Magnetization steps of spins 1/2 on a ring of 6 diamonds

All 18 sites have spin s = 1/2. H = Σ J Sᵢ·Sⱼ over 30 bonds:
J = 3 on 2–3, 5–6, 8–9, 11–12, 14–15, 17–18
J = 1 on 1–2, 1–3, 1–17, 1–18, 2–4, 3–4, 4–5, 4–6, 5–7, 6–7, 7–8, 7–9, 8–10, 9–10, 10–11, 10–12, 11–13, 12–13, 13–14, 13–15, 14–16, 15–16, 16–17, 16–18
Bound the lowest energy E(S) of each total spin. With M the total Sᶻ, which M are provably the ground state's in H − hM?

Bounds on E(S) are rounded outwards (lower ones down, upper ones up). Gaps, steps and percentages come from the printed numbers.

The polarized state has E(9) = 24×0.25 + 6×0.75 = 10.5. A magnon Σ uᵢS⁻ᵢ lowers this by ε if εuᵢ = Σⱼ J sⱼ(uᵢ − uⱼ). Here Σⱼ J sⱼ is 2 on {1,4,7,10,13,16} and 2.5 on {2,3,5,6,8,9,11,12,14,15,17,18}, which leads to ε(ε − 1)(ε − 2)(ε − 3)(ε − 4)⁶(ε² − 3ε + 1/2)²(ε² − 3ε + 3/2)² = 0. The largest ε is 4 (6-fold). Magnons are bosons whose hard cores and SᶻSᶻ repulsion (J > 0) only raise the energy, so E(9 − k) ≥ 10.5 − 4k, and ε is the saturation field. A mode with this ε has u = 1 on {2} and −1 on {3}, and 0 elsewhere. Others live on {5,6}, {8,9}, {11,12}, {14,15} and {17,18}. No bond joins these sets, so the bound is attained for k ≤ 6, and M jumps by at least 6 at h = 4.

For S = 4, split H − 4M into solvable pieces and their symmetry images, whose minima add up to a lower bound. S(A) sums the spins on the sites A, and a ⊗ b → c gives the sizes of two spins and of their sum. M′ is a piece's own M:
  S₂·S₃ − M′ is least at 1/2 ⊗ 1/2 → 0: −0.75 − 1×0 = −0.75; likewise S₅·S₆, S₈·S₉, S₁₁·S₁₂, S₁₄·S₁₅ and S₁₇·S₁₈
  0.5 S(1,2,3)² − 1.5M′ is least at spin 1/2: 0.5×0.75 − 1.5×(1/2) = −0.375 [12 images]
Bonds in several pieces get their full J: 3×1 = 3 on 2–3 (and bonds equivalent by symmetry). The pieces' fields total 2×1.5 = 3 on 1, 4, 7, 10, 13, 16; 2×1.5 + 1 = 4 on 2, 3, 5, 6, 8, 9, 11, 12, 14, 15, 17, 18. The field missing on single spins costs at most 6×1×(1/2) = 3. Subtract the squares' s(s+1) terms, 13.5. The sum is −6×0.75 − 12×0.375 − 3 − 13.5 = −25.5, so at M = S, E(S) ≥ −25.5 + 4S.

A moment bound minimizes ⟨H⟩ requiring only ⟨O†O⟩ ≥ 0 for spin polynomials O of a given degree (at degree 3, scalars and vectors on connected sites), and that S² acts as S(S+1) in the moments used. From degree 2 it also uses two facts about a sector's lowest state: ⟨[H, Sᵢ·Sⱼ×Sₖ]⟩ = 0, and ⟨[O, [H, O]]⟩ ≥ 0 for O = Σ c Sᵢ·Sⱼ. At S = 4 the sizes are 10 (<0.1 s), 221 (0.2 s) and 367 (0.4 s) moments. Certified bounds on E(S), with the pieces retuned for each S:
S | multiplets | magnons ≥ | pieces ≥ | degree 1 ≥ | degree 2 ≥ | degree 3 ≥ | trial ≤
8 | 17 | 6.500 | 6.500 | −5.099 | 6.373 | 6.498 | 6.500
7 | 135 | 2.500 | 2.500 | −8.231 | 2.169 | 2.430 | 2.500
6 | 663 | −1.500 | −1.500 | −10.863 | −1.793 | −1.576 | −1.500
5 | 2244 | −5.500 | −5.500 | −12.994 | −5.675 | −5.552 | −5.500
4 | 5508 | −9.500 | −9.500 | −14.623 | −9.544 | −9.502 | −9.500
3 | 9996 | −13.500 | −13.500 | −15.751 | −13.501 | −13.501 | −13.500
2 | 13,260 | −17.500 | −13.500 | −16.372 | −13.501 | −13.501 | −13.499
1 | 11,934 | −21.500 | −13.500 | −16.475 | −13.501 | −13.501 | −13.499
0 | 4862 | −25.500 | −13.500 | −15.751 | −13.501 | −13.501 | −13.499

Relative to the spectrum's width, about 10.5 + 13.5 = 24, the worst gaps to the trial energies are 50% for magnons (at S = 0), mere rounding for pieces, 48% for degree 1 (at S = 8), 1.4% for degree 2 (at S = 7) and 0.32% for degree 3 (at S = 6).

M = S is lowest wherever its trial energy − hS is below the lower bound − hS′ of every other spin S′. That proves these steps below saturation:
  M = 3 between h = −13.5 + 13.5 = 0 and −9.5 + 13.5 = 4
This, at 1/3 of the full M, spans 100% of the saturation field. The table leaves M = 0, 1 and 2 undecided.